Choosing moments to bound the energy of a C₁₁H₁₁ radical with one pentagon in the Hubbard model

The molecule is C₁₁H₁₁, with the SMILES [CH2]C=CC(C=C)=C1C=CC=C1. Its 11 carbons, numbered in that order, have one π orbital each, and the 11 bonds are 1–2–3–4–5–6, 7–8–9–10–11, 4–7 and 7–11. The Hamiltonian is H = −t Σ hᵢⱼ + U Σ nᵢ↑nᵢ↓, where hᵢⱼ = Σσ (c†ᵢσ cⱼσ + h.c.) hops along a bond. Here t = 1 and U = 3, so energies are in units of t.

E₀ is the lowest energy of this finite lattice model with 11 π electrons. Which of 11 families of constraints raise a lower bound on it most?

Bounds are rounded outwards (lower ones down, upper ones up). Unless stated otherwise, gaps and percentages come from the printed numbers.

The Hückel levels are −2.258, −1.735, −1.272, −0.782, −0.618, −0.283, 0.463, 1.209, 1.498, 1.618 and 2.159, so 11 free electrons leave an open shell, with one in the orbital at −0.283, at a total of −13.61. With the interaction, the best determinant found gives E₀ ≤ −6.122, and a Lanczos vector of spin 1/2 over 213,444 determinants gives E₀ ≤ −7.324. Their difference, 1.202, serves as the correlation energy.

A ground state chosen with total Sᶻ = ½ makes the matrix ⟨A†B⟩ positive semidefinite for A, B in any list of operators, and has ⟨A†(Σnᵢ − 11)⟩ = ⟨A†(Sᶻ − ½)⟩ = 0, so the least ⟨H⟩ under these conditions is a lower bound. The first list has 1, cᵢσ, nᵢ, nᵢ↑nᵢ↓, cᵢ↑cᵢ↓, the spins Sᵢ and their adjoints. Averaging over the symmetry (8↔11, 9↔10) leaves 528 unknown moments, and the bound is −13.419. No state has the optimal moments found. They make atom 5 empty, single and double with probabilities p₀ = 0.000, p₁ = 1.000 and p₂ = 0.000, for which Cauchy–Schwarz limits √(⟨h₄₅⟩² + ⟨h₅₆⟩²) to √(8p₁)(√p₀ + √p₂) = 0.00, yet they have √(0.855² + 1.796²) = 1.99.

At atom 4 the equations of motion are
  [c₄↑, H] = −c₃↑ − c₅↑ − c₇↑ + 3n₄↓c₄↑,
  [n₄↓c₄↑, H] = 3n₄↓c₄↑ − (n₄↓c₃↑ − S⁻₄c₃↓ + c†₃↓c₄↑c₄↓) − (n₄↓c₅↑ − S⁻₄c₅↓ + c†₅↓c₄↑c₄↓) − (n₄↓c₇↑ − S⁻₄c₇↓ + c†₇↓c₄↑c₄↓).
They suggest some of these 11 candidates, each taken together with adjoints, spin-rotated images and i ↔ j:
- Hubbard operators: nᵢ↓cᵢ↑ on the 11 atoms
- bond hops: c†ᵢσ cⱼσ′ on the 11 bonds
- bond pairs: cᵢσ cⱼσ′ on the 11 bonds
- spin-dressed electrons: Sᶻᵢcⱼ↑ + S⁻ᵢcⱼ↓ on the 11 bonds
- charge-dressed electrons: nᵢcⱼ↑ on the 11 bonds
- spin-3/2 operators: S⁺ᵢcⱼ↓ on the 11 bonds
- exchange operators: Sᵢ·Sⱼ on the 11 bonds
- distant charge dressings: nᵢcₖ↑ on the 13 pairs i, k two bonds apart
- distant pair dressings: c†ₖ↓cᵢ↑cᵢ↓ on the 13 pairs i, k two bonds apart
- two-site density matrices: ρ ⪰ 0 on the 11 bonds
- three-site density matrices: ρ ⪰ 0 on the 13 connected triples

Each round tries every candidate left. The table gives the share of the remaining gap that it closes, and the best is kept. A row ends when its family is kept, and too large means over 3500 moments. Nothing tried in round 5 reaches 2%, so we stop there. Figures for sets whose bounds aren't printed use unrounded values.

candidate | round 1 | round 2 | round 3 | round 4 | round 5
Hubbard operators | 85%
bond hops | 80% | 6% | 9% | too large | too large
bond pairs | 54% | 0% | 0% | 4%
spin-dressed electrons | <0.1% | 54%
charge-dressed electrons | 60% | 16% | 5% | too large | too large
spin-3/2 operators | <0.1% | 1% | 18% | too large | too large
exchange operators | 0% | 0% | <0.1% | 0% | 0%
distant charge dressings | 6% | 6% | 3% | too large | too large
distant pair dressings | 1% | 4% | 4% | too large | too large
two-site density matrices | 43% | 0.4% | 0.3% | 0% | 0%
three-site density matrices | 76% | 32% | 19%

round | added | moments | largest block | seconds for the kept set | E₀ ≥ | gap/correlation energy
1 | Hubbard operators | 758 | 26 | 0.6 | −8.251 | 77%
2 | spin-dressed electrons | 1568 | 35 | 3.0 | −7.747 | 35%
3 | three-site density matrices | 2909 | 35 | 16 | −7.665 | 28%
4 | bond pairs | 3149 | 35 | 23 | −7.651 | 27%

The spin-dressed electrons work together with the Hubbard operators: they raise the bound by under 0.001 in round 1, but by 0.504 in round 2. Once the Hubbard operators are in, the gain from bond hops falls from 4.890 to 0.059. Leaving one family out of the final set multiplies its gap by 1.38 (Hubbard operators), 1.75 (spin-dressed electrons), 1.29 (three-site density matrices) and 1.04 (bond pairs).

Here are some uncertified moments of the optima found, beside the symmetry-averaged trial state's. Spin correlations are left out where the energy needn't fix them yet.

moment | round 1 | round 2 | round 4 | trial state
⟨n₁⟩ | 0.991 | 0.991 | 0.993 | 0.991
⟨n₂⟩ | 0.986 | 0.989 | 0.992 | 0.991
⟨n₃⟩ | 0.989 | 0.987 | 0.988 | 0.981
⟨n₄⟩ | 0.986 | 0.981 | 0.977 | 0.963
⟨n₅⟩ | 0.991 | 0.991 | 0.993 | 0.992
⟨n₁↑n₁↓⟩ | 0.069 | 0.081 | 0.087 | 0.089
⟨n₂↑n₂↓⟩ | 0.120 | 0.124 | 0.128 | 0.130
⟨n₃↑n₃↓⟩ | 0.097 | 0.110 | 0.114 | 0.116
⟨n₄↑n₄↓⟩ | 0.122 | 0.131 | 0.134 | 0.141
⟨n₅↑n₅↓⟩ | 0.116 | 0.122 | 0.126 | 0.125
⟨h₁₂⟩ | 1.291 | 1.295 | 1.291 | 1.331
⟨h₂₃⟩ | 1.081 | 1.030 | 1.010 | 0.972
⟨h₃₄⟩ | 1.000 | 1.043 | 1.069 | 1.020
⟨h₄₅⟩ | 0.940 | 0.848 | 0.817 | 0.737
⟨h₄₇⟩ | 0.877 | 0.925 | 0.956 | 1.055
⟨S₁·S₂⟩ | – | −0.424 | −0.406 | −0.425
⟨S₂·S₃⟩ | – | −0.288 | −0.254 | −0.226
⟨S₃·S₄⟩ | – | −0.291 | −0.272 | −0.234
⟨S₄·S₅⟩ | – | −0.212 | −0.158 | −0.114

The mean occupations per one-electron orbital, each rounded on its own, are:

level | round 1 | round 2 | round 4 | trial state
−2.258 | 1.953 | 1.933 | 1.929 | 1.911
−1.735 | 1.907 | 1.901 | 1.900 | 1.879
−1.272 | 1.843 | 1.840 | 1.837 | 1.832
−0.782 | 1.654 | 1.710 | 1.734 | 1.661
−0.618 | 1.502 | 1.508 | 1.525 | 1.792
−0.283 | 1.234 | 1.227 | 1.213 | 1.046
0.463 | 0.509 | 0.371 | 0.335 | 0.328
1.209 | 0.155 | 0.157 | 0.166 | 0.171
1.498 | 0.104 | 0.131 | 0.138 | 0.150
1.618 | 0.089 | 0.136 | 0.136 | 0.138
2.159 | 0.049 | 0.086 | 0.087 | 0.092

With the multipliers checked in interval arithmetic, the families kept give −7.651 ≤ E₀ ≤ −7.324. For other values of U, here is the bracket with the first list and Hubbard operators, and the share of it that one more family closes. Families that would need 1800 moments or more in the original model are left out.

U | 1 | 2 | 4 | 8 | 16
E₀ ≤ | −11.070 | −8.967 | −6.086 | −3.467 | −1.805
E₀ ≥ | −11.282 | −9.581 | −7.187 | −4.561 | −2.520
bond hops | 4% | 6% | 6% | 3% | 2%
bond pairs | 0% | 0% | 0% | <0.1% | 0%
spin-dressed electrons | 58% | 57% | 54% | 55% | 59%
charge-dressed electrons | 26% | 18% | 15% | 13% | 10%
exchange operators | 0% | 0% | 0% | 0% | 0%
distant charge dressings | 19% | 11% | 4% | 1% | 0.1%
distant pair dressings | 15% | 7% | 2% | 1% | 0.1%
two-site density matrices | 2% | 1% | 0.4% | 1% | 1%